Free energy of the three-state Potts ferromagnet in a field on the hyperhoneycomb lattice

The infinite hyperhoneycomb lattice has sites A, B, C and D in each cell (x,y,z). The bonds are A–B, A–B(0,−1,0), A–D(0,0,−1), B–C, C–D, C–D(−1,0,0) and their translates, where a bare letter means cell 0. Each site has a colour a, b or c. δᵢⱼ is 1 for equal colours, uᵢ is 1 for colour a, and both are otherwise 0. The Boltzmann weight has a factor (5/3)^δᵢⱼ for each bond and (2/3)^uᵢ for each site. Z sums these weights on a box of N sites with free boundaries. Bound p = lim (ln Z)/N, which is −βf per site.

Bounds are rounded outwards (lower ones down, upper ones up), and the gaps between them come from the printed numbers.

Give the states a, b, c independent probabilities (1/5, 2/5, 2/5) on every site. By Gibbs–Bogoliubov, p is at least any state's entropy plus its mean log weight, here 1.0549 + (27/50) ln(5/3) + (1/5) ln(2/3), so p ≥ 1.2496.

Order the sites by z, then y, then x, then letter, and write the weight as a product of one factor W per site, which depends on that site and on a few earlier ones, its shield. Summing over the last site turns its W into a number R(shield), and so on backwards, so each site multiplies Z by between min R and max R. Moving a positive factor from some sites in one W to their translates in another leaves p unchanged, and can make R more even. Each site is numbered 0, and its shield 1, 2, … is the first k of its list, but always includes those before the semicolon, with which it interacts.
A: B(0,−1,0), D(0,0,−1); D(−1,0,0), D(0,1,−1), D(0,2,−1), D(1,1,−1), D(0,−1,0)
B: A; D(−1,0,0), D(0,1,−1), D(0,2,−1), D(1,1,−1), D(0,−1,0), B(1,−1,0)
C: B, D(−1,0,0); D(0,−1,0), D(1,1,−1), B(1,−1,0), D(1,0,−1), D(1,−1,0)
D: C; D(0,−1,0), D(1,1,−1), B(1,−1,0), D(1,0,−1), D(1,−1,0), D(2,1,−1)
Shield states are listed up to exchanging b and c.

With nothing moved, only the sites that interact with site 0 matter.
A: W = (5/3)^(δ₀₁ + δ₀₂) · (2/3)^u₀, so R(aa) = 50/27 + 2 = 104/27, R(ab) = R(ba) = 10/9 + 5/3 + 1 = 34/9, R(bb) = 2/3 + 25/9 + 1 = 40/9, R(bc) = 2/3 + 2×5/3 = 4.
B: W = (5/3)^δ₀₁ · (2/3)^u₀, so R(a) = 10/9 + 2 = 28/9, R(b) = 2/3 + 5/3 + 1 = 10/3.
C: W = (5/3)^(δ₀₁ + δ₀₂) · (2/3)^u₀, so R(aa) = 50/27 + 2 = 104/27, R(ab) = R(ba) = 10/9 + 5/3 + 1 = 34/9, R(bb) = 2/3 + 25/9 + 1 = 40/9, R(bc) = 2/3 + 2×5/3 = 4.
D: W = (5/3)^δ₀₁ · (2/3)^u₀, so R(a) = 10/9 + 2 = 28/9, R(b) = 2/3 + 5/3 + 1 = 10/3.
Hence 34/9 × 28/9 × 34/9 × 28/9 ≤ e^(4p) ≤ 40/9 × 10/3 × 40/9 × 10/3, and 1.232 ≤ p ≤ 1.348.

At k = 1, move factors from 1 of A to 0 of B; 2 of A to 0 of D; 1 of B to 0 of A; 1 of C to 0 of B; 2 of C to 0 of D and 1 of D to 0 of C.
A: W = (5/3)^(δ₀₁ + δ₀₂) · (2/3)^u₀ · (13/12)^(u₁ + u₂) · (10/11)^u₀, so R(aa) = 1.9758 + 2×1.1736 = 4.323, R(ab) = R(ba) = 1.094 + 1.806 + 1.083 = 3.983, R(bb) = 0.606 + 2.778 + 1 = 4.384, R(bc) = 0.60606 + 2×1.66667 ≈ 3.939.
B: W = (5/3)^δ₀₁ · (2/3)^u₀ · (12/13)^(2u₀) · (11/10)^u₁, so R(a) = 176/169 + 2×11/10 = 2739/845, R(b) = 96/169 + 5/3 + 1 = 1640/507.
C: W = (5/3)^(δ₀₁ + δ₀₂) · (2/3)^u₀ · (13/12)^(u₁ + u₂) · (10/11)^u₀, so R(aa) = 1.9758 + 2×1.1736 = 4.323, R(ab) = R(ba) = 1.094 + 1.806 + 1.083 = 3.983, R(bb) = 0.606 + 2.778 + 1 = 4.384, R(bc) = 0.60606 + 2×1.66667 ≈ 3.939.
D: W = (5/3)^δ₀₁ · (2/3)^u₀ · (12/13)^(2u₀) · (11/10)^u₁, so R(a) = 176/169 + 2×11/10 = 2739/845, R(b) = 96/169 + 5/3 + 1 = 1640/507.
Hence, rounding outwards, 3.939 × 1640/507 × 3.939 × 1640/507 ≤ e^(4p) ≤ 4.384 × 2739/845 × 4.384 × 2739/845, and 1.272 ≤ p ≤ 1.327.

At k = 2, move factors from 1,2 of C to 0,2 of B; 1 of A to 0 of B; 2 of A to 0 of D; 1 of B to 0 of A; 1 of C to 0 of B; 2 of C to 0 of D and 1 of D to 0 of C.
A: W = (5/3)^(δ₀₁ + δ₀₂) · (2/3)^u₀ · (14/13)^(u₁ + u₂) · (11/12)^u₀, so R(aa) = 1.9687 + 2×1.1598 ≈ 4.288, R(ab) = R(ba) = 1.097 + 1.795 + 1.077 = 3.969, R(bb) = 0.611 + 2.778 + 1 = 4.389, R(bc) = 0.61111 + 2×1.66667 ≈ 3.944.
B: W = (5/3)^δ₀₁ · (2/3)^u₀ · (10/9)^δ₀₂ · (13/14)^u₀ · (12/11)^(−u₀ + u₁), so R(aa) = 1.146 + 2×1.091 = 3.328, R(ab) = 1.032 + 1.212 + 1.091 = 3.335, R(ba) = 0.6305 + 1.6667 + 1 ≈ 3.297, R(bb) = 0.567 + 1.852 + 1 = 3.419, R(bc) = 0.567 + 1.667 + 1.111 = 3.345.
C: W = (5/3)^(δ₀₁ + δ₀₂) · (2/3)^u₀ · (9/10)^δ₁₂ · (12/11)^(u₁ + u₂) · (10/11)^u₀, so R(aa) = 1.803 + 2×1.071 = 3.945, R(ab) = R(ba) = 1.102 + 1.818 + 1.091 = 4.011, R(bb) = 0.545 + 2.500 + 0.900 = 3.945, R(bc) = 0.60606 + 2×1.66667 ≈ 3.939.
D: W = (5/3)^δ₀₁ · (2/3)^u₀ · (13/14)^u₀ · (11/12)^u₀ · (11/10)^u₁, so R(aa) = R(ab) = 1.040 + 2×1.100 = 3.240, R(ba) = R(bb) = R(bc) = 0.567 + 1.667 + 1 = 3.234.
Hence, rounding outwards, 3.944 × 3.297 × 3.939 × 3.234 ≤ e^(4p) ≤ 4.389 × 3.420 × 4.012 × 3.241, and 1.277 ≤ p ≤ 1.319.

Next, arbitrary moved factors are optimized for each side separately, the lower one by a local search. The upper bound is then the Markov entropy decomposition, which replaces the entropy per site by that of a site given its shield. Gaps are relative to Δ = p − 1.2189, the gain over uniformly random states, which is 0.0751 at the midpoint of the best bounds.
k | shield states | p ≥ | p ≤ | gap/Δ | time
1 | 14 | 1.274 | 1.325 | 68% | 0.09 s
2 | 20 | 1.282 | 1.313 | 41% | 0.1 s
3 | 56 | 1.2915 | 1.2976 | 8.1% | 0.2 s
4 | 164 | 1.2934 | 1.2947 | 1.7% | 0.3 s
5 | 488 | 1.29380 | 1.29414 | 0.45% | 0.4 s
6 | 1,460 | 1.29387 | 1.29404 | 0.23% | 1 s
7 | 4,376 | 1.29388 | 1.29403 | 0.20% | 6 s

The Bethe approximation, 1.29395, is not excluded by the bounds. At k = 5, the upper bound is 1.348 with nothing moved, 1.3248 with one-site factors, 1.29423 with pairs and 1.29414 with triples, as with all factors.

The local distribution that attains the k = 7 upper bound has, uncertified, ⟨δᵢⱼ⟩ = 0.478 and ⟨uᵢ⟩ = 0.199, against 0.360 and 0.200 in the product state. With the weight (2/3)^(uᵢ) changed to w^(uᵢ), the bounds on p are these.
w | product state ≥ | k = 5 ≥ | k = 5 ≤
1/3 | 1.157 | 1.20169 | 1.20224
1/2 | 1.202 | 1.24588 | 1.24632
3/5 | 1.230 | 1.27420 | 1.27457
2/3 | 1.249 | 1.29380 | 1.29414
3/4 | 1.274 | 1.31909 | 1.31939
4/5 | 1.289 | 1.33466 | 1.33494
7/8 | 1.313 | 1.35852 | 1.35880